Lowest level of a quantum-well structure with 350 meV barriers

In this cross-section the outer rectangles reach to infinity. The inner columns are 5, 6 and 3 nm wide, and the inner rows, from the top, 4, 5 and 5 nm high.

  1    2    3    4    5
 [6]  [7]   8   [9]  10
 11  [12] [13] [14]  15
[16] [17] [18]  19   20
 21  [22]  23   24   25

Brackets mark the well material, with V = 0 and effective mass m = 0.067. Elsewhere V = 350 meV and m = 0.1. Bound the lowest level E of −∇·c∇ + V in the plane, where c = (38.1/m) meV·nm², and its binding energy below the continuum of the quantum wells. Then bound the probabilities of some well-occupied rectangles.

Bounds, including those on the binding energy and probabilities, are rounded outwards (lower ones down, upper ones up). Gaps, binding energies and the probabilities' ranges come from the printed bounds.

In meV and nm, c = 568.7 in the well and 381.0 outside. Motion along any one column or row costs at least that line's one-dimensional lowest level ε.

line | well widths | ε ≥
column 1, 6, 11, 16, 21 | 4 nm and 5 nm | 84.8
column 2, 7, 12, 17, 22 | unbounded | 0
column 3, 8, 13, 18, 23 | 10 nm | 32.6
column 4, 9, 14, 19, 24 | 9 nm | 38.2
column 5, 10, 15, 20, 25 | no well | 350
row 1, 2, 3, 4, 5 | no well | 350
row 6, 7, 8, 9, 10 | unbounded and 3 nm | 0
row 11, 12, 13, 14, 15 | 14 nm | 19.1
row 16, 17, 18, 19, 20 | unbounded | 0
row 21, 22, 23, 24, 25 | 5 nm | 84.8

The outermost lines put the continuum's edge between 84.857 and 84.858. With ε as the potential along the other axis, and the smaller c throughout, the adiabatic bound is E ≥ 29.1 by columns and 21.7 by rows. Hard walls around an 11×10 nm rectangle give E ≤ 568.7×221π²/12100 ≤ 102.6, too high to show binding.

Hersch's method gives each shared border its own number p, and adds p∫ψ² over that border to the energy on one side and −p∫ψ² on the other, which changes nothing in total. Each rectangle then separates into intervals with these Robin coefficients at their ends (c∂ψ/∂n + pψ = 0), and E is at least the lowest rectangle's level. The table gives each interval's two coefficients and its ground state, with rounded constants and coordinates measured within the rectangle, and adds up the exact levels, each rounded down.

rectangle | x ends: ground state | y ends: ground state | level ≥
1 | (open, −65): exp(0.171x) | (−335, open): exp(−0.879y) | 350 − 11.1 − 294.6 = 44.3
2 | (65, 270): sin(0.325(5−x) + 0.43) | (−360, open): exp(−0.945y) | 350 + 40.2 − 340.2 = 50.0
3 | (−270, −255): cosh(0.716(6−x) − 1.7) | (−200, open): exp(−0.525y) | 350 − 195.6 − 105.0 = 49.4
4 | (255, 210): cos(0.554x − 0.88) | (−400, open): exp(−1.05y) | 350 + 116.9 − 420.0 = 46.9
5 | (−210, open): exp(−0.551x) | (−265, open): exp(−0.696y) | 350 − 115.8 − 184.4 = 49.8
6 | (open, −165): exp(0.290x) | (170, 335): cos(0.403y − 0.64) | −47.9 + 92.1 = 44.2
7 | (165, 155): cos(0.301x − 0.77) | (−115, 360): sinh(0.114(4−y) + 0.18) | 51.4 − 7.4 = 44.0
8 | (−155, −110): cosh(0.431(6−x) − 0.81) | (−295, 200): cosh(0.775(4−y) + 0.82) | 350 − 70.8 − 228.8 = 50.4
9 | (110, 330): cos(0.443x − 0.41) | (−205, 400): sinh(0.345(4−y) + 0.54) | 111.7 − 67.8 = 43.9
10 | (−330, open): exp(−0.866x) | (−95, 265): sinh(0.198(4−y) + 0.29) | 350 − 285.9 − 15.1 = 49.0
11 | (open, −255): exp(0.669x) | (−215, −170): cosh(0.588(5−y) − 0.99) | 350 − 170.7 − 131.7 = 47.6
12 | (255, 20): sin(0.243x + 0.50) | (−25, 115): sin(0.134(5−y) + 0.58) | 33.6 + 10.1 = 43.7
13 | (−20, 140): sin(0.136(6−x) + 0.50) | (10, 295): sin(0.242(5−y) + 0.44) | 10.4 + 33.1 = 43.5
14 | (−140, 365): sinh(0.137(3−x) + 0.22) | (145, 205): cos(0.310y − 0.69) | −10.7 + 54.6 = 43.9
15 | (−365, open): exp(−0.958x) | (230, 95): sin(0.339y + 0.51) | 350 − 349.7 + 43.7 = 44.0
16 | (open, −115): exp(0.202x) | (240, 215): cos(0.344y − 0.89) | −23.3 + 67.2 = 43.9
17 | (115, 15): cos(0.191x − 0.82) | (115, 25): cos(0.201y − 0.79) | 20.6 + 22.9 = 43.5
18 | (−15, 310): sin(0.184(6−x) + 0.33) | (265, −10): sin(0.212y + 0.43) | 19.2 + 25.5 = 44.7
19 | (−310, 250): cosh(0.815(3−x) + 1.1) | (315, −145): sinh(0.374y + 0.49) | 350 − 253.1 − 53.3 = 43.6
20 | (−250, open): exp(−0.656x) | (100, −230): cosh(0.605y + 0.46) | 350 − 164.1 − 139.4 = 46.5
21 | (open, −240): exp(0.630x) | (open, −240): exp(0.630y) | 350 − 151.2 − 151.2 = 47.6
22 | (240, 215): cos(0.344x − 0.89) | (open, −115): exp(0.202y) | 67.2 − 23.3 = 43.9
23 | (−215, 145): cosh(0.565(6−x) + 0.82) | (open, −265): exp(0.696y) | 350 − 121.5 − 184.4 = 44.1
24 | (−145, 325): sinh(0.340(3−x) + 0.42) | (open, −315): exp(0.827y) | 350 − 44.2 − 260.5 = 45.3
25 | (−325, open): exp(−0.853x) | (open, −100): exp(0.262y) | 350 − 277.3 − 26.3 = 46.4

Hence E ≥ 43.5, set by rectangles 13 and 17. Subdividing tightens this. Each row below uses the optimal p on its grid for the lower bound, and Rayleigh–Ritz with piecewise biquadratic functions for the upper one. Those end in exponential tails.

parts per inner side | per open side | numbers p | lower | upper | gap/binding | time
1 | 1 | 40 | 44.06 | 49.85 | 15% | 8 ms
2 | 2 | 180 | 45.47 | 46.48 | 2.6% | 20 ms
4 | 4 | 760 | 46.01 | 46.28 | 0.70% | 80 ms
8 | 8 | 3120 | 46.187 | 46.257 | 0.18% | 0.4 s
16 | 17 | 13284 | 46.237 | 46.255 | 0.047% | 2.2 s

It binds by 38.602 to 38.621 meV (the table divides by the first), where the adiabatic bound allows 55.8 and the certificate 41.4.

Add a potential ±v where the ground state has probability P. As a trial state it gives E(±v) ≤ E ± vP, so with E ≤ 46.255, Hersch's lower bounds on E(+v) and E(−v) confine P.

place | v | E(+v) ≥ | E(−v) ≥ | proved range of P | best trial state
17 | 5 | 47.336 | 44.977 | 21.6% to 25.6% | 23.6%
13 | 5 | 47.150 | 45.156 | 17.9% to 22.0% | 19.9%
12 | 5 | 47.109 | 45.215 | 17.0% to 20.8% | 18.9%
18 | 5 | 47.101 | 45.220 | 16.9% to 20.7% | 18.8%
the barrier | 5 | 46.362 | 46.010 | 2.1% to 4.9% | 3.5%